Bounds from closed walks for the Hubbard model on the diamond lattice at n = 1

Spin-½ electrons move on an infinite three-dimensional lattice with sites A and B in each cell. Each cell's bonds, with the far end's cell offset in brackets, are A–B, B–A(1,0,0), B–A(0,1,0), B–A(0,0,1). Each site has four bonds.

  H = −Σ_bonds t T_ij + Σ_sites U d_i,

with T_ij = Σ_σ (c†_iσ c_jσ + h.c.), n_i = n_i↑ + n_i↓ and d_i = n_i↑ n_i↓. Here t = 1 and U = 6. There is n = 1 electron per site, and e is the ground-state energy per site. What do closed walks prove about e and ⟨d⟩?

Bounds are rounded outwards (lower ones down, upper ones up). Gaps come from the printed bounds.

The Langer–Mattis bound. The lattice is bipartite, with A on one side and B on the other, so averaging over particle–hole conjugation makes every ⟨n_iσ⟩ = ½. Then b_iσ = (2n_i,−σ − 1)c_iσ has {b, b†} = 1 and ⟨{c, b†}⟩ = 0, so c and b obey Pauli's principle as two orbitals would. Since d = (c†b + b†c)/4 + n_σ/2, H is quadratic in them apart from U/4 per site, and a level ε of the hopping matrix gives the block [[ε, 0.75], [0.75, 0]] for each spin. Filling the negative levels gives
  e ≥ 1.5 − avg √(ε² + 2.25),
where avg is the mean over that matrix's spectrum. The Fermi sea in a staggered magnetic field ±Δ has ⟨d_i⟩ = ¼ − m_i², m_i being its staggered shift of ⟨n_i↑⟩. With |U|m² ≥ 2Δm − Δ²/|U|,
  e ≤ 1.5 + Δ²/6 − avg √(ε² + Δ²).

At wave vector k the levels solve ε² − 4 − 2 cos k₁ − 2 cos k₂ − 2 cos k₃ − 2 cos(k₁ − k₃) − 2 cos(k₁ − k₂) − 2 cos(k₂ − k₃) = 0. Let w count the walks of j steps to each site. Then Σw², averaged over the start, is M_2j = avg ε^2j.
  From A (and likewise B), by j:
    1: 1 on B(−1,0,0), B(0,−1,0), B(0,0,−1), B. Σw² = 4.
    2: 4 on A; 1 on A(−1,0,0), A(−1,0,1), A(−1,1,0), A(0,−1,0), A(0,−1,1), A(0,0,−1), A(0,0,1), A(0,1,−1), A(0,1,0), A(1,−1,0), A(1,0,−1), A(1,0,0). Σw² = 28.
    3: 7 on 4 sites; 2 on 12 sites; 1 on 12 sites. Σw² = 256.
    4: 28 on A; 12 on 12 sites; 4 on 6 sites; 2 on 24 sites; 1 on 12 sites. Σw² = 2716.
    5: 64 on 4 sites; 30 on 12 sites; 17 on 12 sites; 6 on 16 sites; 3 on 24 sites; 2 on 12 sites; 1 on 12 sites. Σw² = 31504.
    6: 256 on A; 141 on 12 sites; 72 on 6 sites; 42 on 24 sites; 24 on 12 sites; 9 on 24 sites; 6 on 8 sites; 3 on 48 sites; 1 on 12 sites. Σw² = 387136.
So M_2 = 4, M_4 = 28, M_6 = 256, M_8 = 2716, M_10 = 31504 and M_12 = 387136.

In x = ε², the square root has negative even derivatives and positive odd ones. So Gauss's quadrature overestimates its mean, and Radau's, with an extra node at x = 0, underestimates it.
  One Gauss node, at M_2: e ≥ 1.5 − √(4 + 2.25) ≥ −1.0000.
  One Radau node, at M_4/M_2 = 7 with weight M_2²/M_4 = 4/7, and Δ = 2.5: 1.5 + 25/24 − (3/7) × 2.5 − (4/7)√(7 + 6.25) gives e ≤ −0.6097.
More nodes are zeros of the orthogonal polynomials P_(j+1) = εP_j − a_j P_(j−1), with a_j = 4, 3, 5, 3.4, 371/85, 23635/6307. Each sum is of weight × square root, and its bound is certified from unrounded values.
  Gauss, to M_6: x² − 12x + 20 = 0 at 2.00000 and 10.00000; 0.75000 × 2.06155 + 0.25000 × 3.50000 ≈ 2.42116, so e ≥ −0.9212.
  Radau, to M_8, Δ = 2.4: 5x² − 77x + 219 = 0 at 3.76427 and 11.63573; 0.23288 × 2.40000 + 0.62581 × 3.08614 + 0.14131 × 4.17082 ≈ 3.07963, so e ≤ −0.6196.
  Gauss, to M_10: 17x³ − 336x² + 1635x − 1484 = 0 at 1.17411, 5.82348 and 12.76711; 0.51923 × 1.85044 + 0.39571 × 2.84139 + 0.08506 × 3.87519 ≈ 2.41479, so e ≥ −0.9148.
  Radau, to M_12, Δ = 2.4: 371x³ − 8723x² + 57092x − 93281 = 0 at 2.46478, 7.56767 and 13.47969; 0.15203 × 2.40000 + 0.53929 × 2.86789 + 0.25206 × 3.65071 + 0.05662 × 4.38631 ≈ 3.08005, so e ≤ −0.6200.
Walks of 16 steps give −0.9140 ≤ e ≤ −0.6200, and of 24 or 32 steps give −0.9139 ≤ e ≤ −0.6200, in <0.1 s. By Radau's rule the lower formula is at most −0.9138.

Anderson's bound instead spreads one cell of H − μN over equivalent terms of an operator h on the sites A000 B000 A001 B001 A010 A100, numbered from 1, and takes its lowest level over all particle numbers. Sites are named by position, so B100 is site B of cell (1,0,0). The best weights, at μ = 3, round to
  h = −2.9(T_12 + T_25 + T_26)/3 − 1.07 T_23 − 0.03 T_34 + 0.15(d_1 + d_5 + d_6)/3 + 11.2 d_2 + 0.67 d_3 − 0.02 d_4 − 0.07(n_1 + n_5 + n_6)/3 − 5.6 n_2 − 0.34 n_3 + 0.01 n_4.
With 0, 1, 2, … electrons the lowest levels are about 0.00, −6.24, −7.78, −7.960, −7.977, −7.995, −7.993, −7.995, −7.974, −7.953, −7.78, −6.24, 0.00. The proved minimum gives e ≥ [−7.9947 + 3 × 2]/2 ≥ −0.9974. A separate certificate, not shown, has less rounded coefficients, and its own minimum over all particle numbers gives −0.9966.
Below, U varies, and the best bounds' gap is relative to |upper bound|.
U | Langer–Mattis | cluster | upper bound | gap
1.5 | −1.4781 | −1.6599 | −1.4188 | 4.2%
3 | −1.2383 | −1.3861 | −1.0566 | 17%
6 | −0.9139 | −0.9966 | −0.6200 | 47%
12 | −0.5766 | −0.5554 | −0.3267 | 70%
24 | −0.3189 | −0.2552 | −0.1657 | 54%
The cluster is better at U = 12 and 24. At large U the two formulas tend to −8/|U| and −4/|U|.

Thus, at U = 6, −0.9139 ≤ e ≤ −0.6200. The lower bound comes from walks of 32 steps, by a separate certificate that is not shown. Since e is concave in U with slope ⟨d⟩, the chord to U = 24 gives ⟨d⟩ ≥ (−0.2552 + 0.6200)/18 ≥ 0.020, and that to U = 1.5 gives ⟨d⟩ ≤ (−0.6200 + 1.4781)/4.5 ≤ 0.191. Uncertified, the lower formula's slope is 0.084, and a mean-field state with about the energy of the upper bound has 0.090.